Ising model on the hyperkagome lattice, with J₁, J₂, J₂′ and Y

The infinite hyperkagome lattice has sites (1,−1,−1), (2,0,−1), (−1,1,−1), (1,0,0), (0,1,0), (−1,2,0), (−1,−1,1), (0,0,1), (2,2,1), (0,−1,2), (2,1,2), (1,2,2), repeated with periods (4,0,0), (0,4,0) and (0,0,4), with metric R² = x² + y² + z². Each site has a spin σ = ±1, and H = Σ J σᵢσⱼ + Σ Y σᵢσⱼσₖσₗ, counting each pair once, with couplings labelled by symmetry class. Y acts on every image of the 4-site cluster (1,0,0), (0,1,0), (−1,2,0), (0,0,1) (2 per site).

class | R² | example | pairs per site
1 | 2 | (1,0,0) to (0,1,0) | 2
2 | 6 | (2,0,−1) to (0,1,0) | 2
2′ | 6 | (1,0,0) to (−1,−1,1) | 1

Bound the ground-state energy per site, E₀, for (J₁, J₂, J₂′, Y) = (−4, 2, −1, 2), (−12, 8, −13, 7), (2, 2, 1, −1) and (3, −2, 1, −1).

With spatial averages C = ⟨σᵢσⱼ⟩ and U = ⟨σᵢσⱼσₖσₗ⟩, the energy per site is E = 2J₁C₁ + 2J₂C₂ + J₂′C₂′ + 2YU. An inequality that holds in every state of a small cluster can be averaged over all the cluster's symmetry images. That makes it a linear constraint on these moments in any configuration, periodic or not. Below, a, b, c, … are the values on a cluster's sites, in order, and brackets give the classes of their pairs. Each step adds a constraint that the last optimum violates, and minimizes E again. The steps were picked from a wider search, with the final certificate known.

For (−4, 2, −1, 2), E = −8C₁ + 4C₂ − C₂′ + 4U. Term by term, E ≥ −17 at the moments (C₁, C₂, C₂′, U) = (1, −1, 1, −1).
On the triangle a (2,0,−1), b (1,0,0), c (0,1,0) [ab, bc in class 1; ac in 2], ⟨(a−b+c)²⟩ = 3 − 4C₁ + 2C₂ ≥ 1, as the sum is odd, so L₁ = 1 − 2C₁ + C₂ ≥ 0. It was −2 at the last optimum; now linear programming gives E ≥ −9 at (1, 1, 1, −1).
On the 4-site cluster a (1,0,0), b (0,1,0), c (−1,2,0), d (0,0,1), add these lines, whose means follow the arrows:
  −(ad + bc) → −2C₁
  abcd → U
Over 2⁴ states the least sum is −1, so L₂ = 1 − 2C₁ + U ≥ 0. It was −2, but (0, −1, 1, −1) still reaches −9.
On (1,0,0), (0,1,0), (−1,−1,1) [ab in 1; bc in 2; ac in 2′], (b+c−a)² ≥ 1 gives L₃ = 1 − C₁ + C₂ − C₂′ ≥ 0. It was −1; now E ≥ −8 at (0, −1, 0, −1).
On the sites of L₂, add:
  ab → C₁
  cd → C₂
  abcd → U
Over 2⁴ states the least sum is −1, so L₄ = 1 + C₁ + C₂ + U ≥ 0. It was −1; now E ≥ −33/5 at (1/5, −3/5, 1/5, −3/5).
The certificate is E + 33/5 = (8/5)L₁ + (13/5)L₂ + L₃ + (7/5)L₄, in which no term is negative. From above, a search of periodic cells suggests σ = −1 only at (0,3,−6), (1,−1,−5), (2,0,−5), (1,3,−5), (1,−2,−2), (4,−1,−2), (2,5,−2), (1,−1,−1), (−5,−2,0), (7,−2,0), (1,0,0), (5,0,0), (0,1,0), (4,1,0), (−5,2,0), (3,2,0), (7,2,0), (1,4,0), (5,4,0), (0,5,0), (2,−2,1), (6,−2,1), (−5,−1,1), (7,−1,1), (0,0,1), (2,2,1), (6,2,1), (3,3,1), (7,3,1), (0,4,1), (1,−2,2), (2,1,2), (1,2,2), (−2,5,2), (2,5,2), (−6,0,3), (−1,1,3), (3,1,3), (−2,4,3), (−1,5,3), (3,5,3), (0,1,4), (0,0,5), (1,−2,6), (0,−1,6), (1,2,6), (0,3,6), (1,3,7), with periods (4,0,4), (0,8,0), (8,4,−8) (96-site cell). Per cell 72 of 192, 144 of 192 and 40 of 96 pairs are antiparallel, and the moments are (1/4, −1/2, 1/6, −1/2), so −33/5 ≤ E₀ ≤ −37/6. The gap, 1/12 + (7/5)·(1/4) = 13/30, comes from L₃ = 1/12 and L₄ = 1/4. The search did not close it.
Relative to the ordering energy (a uniformly random configuration’s energy minus this one’s), 37/6, the gap went 176%, 46%, 46%, 30%, 7.0%, and dropping one constraint widens it to 24% (L₁), 46% (L₂), 20% (L₃) or 30% (L₄). The simpler choice of σ = −1 only at (0,1,−4), (2,2,−3), (2,1,−2), (1,2,−2), (3,1,−1), (1,3,−1), (1,0,0), (0,1,0), (0,0,1), (1,2,2), (3,1,3), (0,1,4), (3,2,4), (0,0,5), (2,2,5), (1,2,6), (0,3,6), (1,3,7), with periods (4,0,0), (0,4,0), (0,0,12) (36-site cell) has moments (1/9, −1/3, 5/9, −7/9), so the certificate's nonzero term is L₁ = 4/9, and it lies (8/5)·(4/9) = 32/45 above the lower bound.

For (−12, 8, −13, 7), E = −24C₁ + 16C₂ − 13C₂′ + 14U. With L₁ to L₄, E ≥ −27 at (0, 0, 1, −1).
The certificate is E + 27 = 7L₂ + 13L₃ + 3L₄ + 4(1 + U). Take σ = −1 only at (0,0,1), (1,2,2), (3,1,3), with periods (4,0,0), (0,4,0), (0,0,4) (12-site cell). Per cell 12 of 24, 12 of 24 and 0 of 12 pairs are antiparallel, which matches the optimum, so E₀ = −27.
Relative to the ordering energy, 27, dropping one constraint reopens the gap to 30% (L₂), 33% (L₃) or 11% (L₄). For general couplings the multipliers are J₂ + J₂′ − J₁ on L₂, −J₂′ on L₃, 2J₂ + J₂′ on L₄ and J₁ − 3J₂ − 2J₂′ + 2Y on (1 + U). Varying J₂′ alone, the proof holds for −16 ≤ J₂′ ≤ −11.

For (2, 2, 1, −1), E = 4C₁ + 4C₂ + C₂′ − 2U. With L₁ to L₄, E ≥ −11 at (−1, −1, −1, 1).
On the sites of L₁, (a+b+c)² ≥ 1 gives L₅ = 1 + 2C₁ + C₂ ≥ 0. It was −2; now E ≥ −7 at (0, −1, −1, 1).
On the sites of L₃, (a+b+c)² ≥ 1 gives L₆ = 1 + C₁ + C₂ + C₂′ ≥ 0. It was −1; now E ≥ −6 at (0, −1, 0, 1).
On the sites of L₂, add:
  −ab → −C₁
  cd → C₂
  −abcd → −U
Over 2⁴ states the least sum is −1, so L₇ = 1 − C₁ + C₂ − U ≥ 0. It was −1; now E ≥ −5 at (−1/3, −1/3, −1/3, 1).
On a (−1,1,−1), b (1,0,0), c (0,1,0), d (−1,2,0), e (0,0,1), add:
  ac + ad + be + ce → 4C₁
  ab + de → 2C₂
  2ae → 2C₂′
  −(abcd + bcde) → −2U
Over 2⁵ states the least sum is −2, so L₈ = 1 + 2C₁ + C₂ + C₂′ − U ≥ 0. It was −4/3; now E ≥ −4 at (0, −1, 0, 0).
The certificate is E + 4 = (5/4)L₃ + (1/4)L₄ + (1/4)L₅ + (9/4)L₈. Take σ = −1 only at (0,1,0), (3,2,0), (1,2,2), (0,3,2), (3,1,3), (1,3,3), with periods (4,0,0), (0,4,0), (0,0,4) (12-site cell). Per cell 12 of 24, 24 of 24 and 6 of 12 pairs are antiparallel, which matches the optimum, so E₀ = −4.
Relative to the ordering energy, 4, the gap went 175%, 75%, 50%, 25%, 0, and dropping one constraint reopens it to 5.0% (L₅) or 25% (L₈). Dropping just L₃ or L₄ costs nothing. As U = −(1/4)L₃ + (3/4)L₄ − (1/4)L₅ − (1/4)L₈, any configuration within ε of E₀ has −ε ≤ U ≤ 3ε.

For (3, −2, 1, −1), E = 6C₁ − 4C₂ + C₂′ − 2U. With L₁ to L₈, E ≥ −11 at (−1, 1, 1, 1).
On (1,0,0), (0,1,0), (0,0,1) [all pairs in class 1], (a+b+c)² ≥ 1 gives L₉ = 1 + 3C₁ ≥ 0. It was −2; now E ≥ −25/3 at (−1/3, 1, −1/3, 1).
On the sites of L₂, add:
  ab → C₁
  −cd → −C₂
  −abcd → −U
Over 2⁴ states the least sum is −1, so L₁₀ = 1 + C₁ − C₂ − U ≥ 0. It was −4/3; now E ≥ −19/3 at (−1/3, 1, −1, −1/3).
On (1,−1,−1), (1,0,0), (0,1,0) [ab, bc in 1; ac in 2′], (a+b+c)² ≥ 1 gives L₁₁ = 1 + 2C₁ + C₂′ ≥ 0. It was −2/3; now E ≥ −17/3 at (−1/3, 1, −1/3, −1/3).
The certificate is E + 17/3 = (2/3)L₉ + 2L₁₀ + L₁₁ + 2(1 − C₂). Take σ = −1 only where 2x + y ≡ 2, 3 mod 4 (12-site cell). Per cell 16 of 24, 0 of 24 and 8 of 12 pairs are antiparallel, which matches the optimum, so E₀ = −17/3.
Relative to the ordering energy, 17/3, the gap went 94%, 47%, 12%, 0, and dropping one constraint reopens it to 24% (L₉), 47% (L₁₀) or 12% (L₁₁). For general couplings the multipliers are (2J₁ − 2J₂′ + 2Y)/3 on L₉, −2Y on L₁₀, J₂′ on L₁₁ and 2Y − 2J₂ on (1 − C₂). Varying Y alone, the proof holds for −2 ≤ Y ≤ 0. Below −2 the structure is beaten by σ = −1 only at (0,1,0), (3,3,1), (1,2,2), (0,3,2), (2,0,3), (3,1,3), with periods (4,0,0), (0,4,0), (0,0,4) (12-site cell), with moments (−1/3, 1/3, −1/3, 1/3).

The searches whose results were kept took 0.3 s, with candidate clusters and inequalities already listed.